Certified correlations of the spin-(3/2, 1) Heisenberg bond-alternating chain with biquadratic exchange

Each cell n ∈ ℤ has spins aₙ and bₙ of lengths 3/2 and 1 (ħ = 1), and

H = Σₙ [aₙ·bₙ + 0.5 bₙ·aₙ₊₁ − 0.1 (aₙ·bₙ)² − 0.05 (bₙ·aₙ₊₁)²].

Bound the mean of O = bₙ·aₙ₊₁, averaged over n, in every ground state, and then other correlations.

Bounds are rounded outwards (lower ones down, upper ones up). Widths come from the printed bounds.

The spectrum of O runs from −2.5 to 1.5. A matrix-product state of bond dimension χ = 48 has energy at most U = −3.7177 per cell. A ground state of H is a trial state for H + tΣₙO, so if that operator's energy is at least L(t), then t⟨O⟩ ≥ L(t) − U.

For t = 0.5, that operator is the sum of the translates of

K = a₁·b₁ + b₁·a₂ − 0.1 (a₁·b₁)² − 0.05 (b₁·a₂)².

For total spin 2, with a₁ + b₁ of length ½, 3/2 or 5/2, the matrix is [[−301/80, 207√10/400, −3√35/200], [207√10/400, −149/100, 129√14/400], [−3√35/200, 129√14/400, −69/400]]. The lowest sectors of K begin at −2.15 for total spin 0, −3.511 for 1 and −4.714 for 2. So ⟨O⟩ ≥ (−4.714 + 3.7177)/0.5 ≥ −1.993.

For t = −0.25, take

K = a₁·b₁ + 0.25 b₁·a₂ − 0.1 (a₁·b₁)² − 0.05 (b₁·a₂)².

For total spin 2, with a₁ + b₁ of length ½, 3/2 or 5/2, the matrix is [[−271/80, 57√10/400, −3√35/200], [57√10/400, −67/50, 39√14/400], [−3√35/200, 39√14/400, 321/400]]. The lowest sectors of K begin at −1.4 for total spin 0, −3.073 for 1 and −3.4885 for 2. So ⟨O⟩ ≤ (−3.489 + 3.7177)/(−0.25) ≤ −0.914.

Averaged over translations, any state's density matrix on the consecutive sites a₁, b₁, a₂, b₂, a₃, b₃ (written a₁…b₃) has equal marginals on its first and last four spins. Minimizing the energy over all such matrices, at round values of t picked with hindsight from the optimization below, gives:

t | L(t) | ⟨O⟩
−0.5 | −3.260 | ≤ −0.915
−0.2 | −3.4825 | ≤ −1.176
−0.1 | −3.6029 | ≤ −1.148
0.1 | −3.8916 | ≥ −1.739
0.2 | −4.0540 | ≥ −1.682
0.5 | −4.591 | ≥ −1.747

With t optimized for each side, and shown rounded, the interval closes as follows. Each row rests on separate certificates, which are not printed. Widths are fractions of the operator's spectral range.

best cluster tried of each length, by L(0) | L(0) | best t (lower, upper) | ⟨O⟩ | width | time
a₁b₁a₂ | −3.830 | 0.58, −0.343 | −1.988 to −0.957 | 26% | 0.3 s
a₁…b₂ | −3.816 | 0.58, −0.31 | −1.987 to −1.026 | 24% | 0.07 s
a₁…a₃ | −3.747 | 0.232, −0.176 | −1.750 to −1.169 | 15% | 0.2 s
a₁…b₃ | −3.741 | 0.2087, −0.1617 | −1.681 to −1.183 | 12% | 0.7 s

Without any U, a₁…b₃ allows −2.5 to 1.5; with U = −2.812 (χ = 1), −2.426 to 0.799; with U = −3.538 (χ = 2), −2.051 to −0.576; with U = −3.705 (χ = 4), −1.735 to −1.112.

The same method bounds other means. The last two columns, from the density matrix that gives L(0) and from the trial state, are uncertified.

operator | spectral range | proved on a₁…b₃ | width | at L(0) | trial state
aₙ·bₙ | 4 | −2.374 to −2.155 | 5.5% | −2.278 | −2.289
bₙ·aₙ₊₁ | 4 | −1.681 to −1.183 | 12% | −1.448 | −1.384
(aₙ·bₙ)² | 5.25 | 5.154 to 5.827 | 13% | 5.521 | 5.553
(bₙ·aₙ₊₁)² | 5.25 | 3.327 to 4.131 | 15% | 3.724 | 3.629
aₙ·aₙ₊₁ | 6 | 1.620 to 2.037 | 7.0% | 1.858 | 1.753
bₙ·bₙ₊₁ | 3 | 0.603 to 0.861 | 8.6% | 0.748 | 0.685
aₙ·bₙ₊₁ | 4 | −1.356 to −0.877 | 12% | −1.129 | −1.004
bₙ·aₙ₊₂ | 4 | −1.356 to −0.705 | 16% | −1.129 | −0.844
aₙ·aₙ₊₂ | 6 | 1.217 to 2.037 | 14% | 1.858 | 1.389

These averages over n have consequences. The spins aₙ and bₙ are entangled for at least some n, as −2.155 < −1.5, the limit for separable states.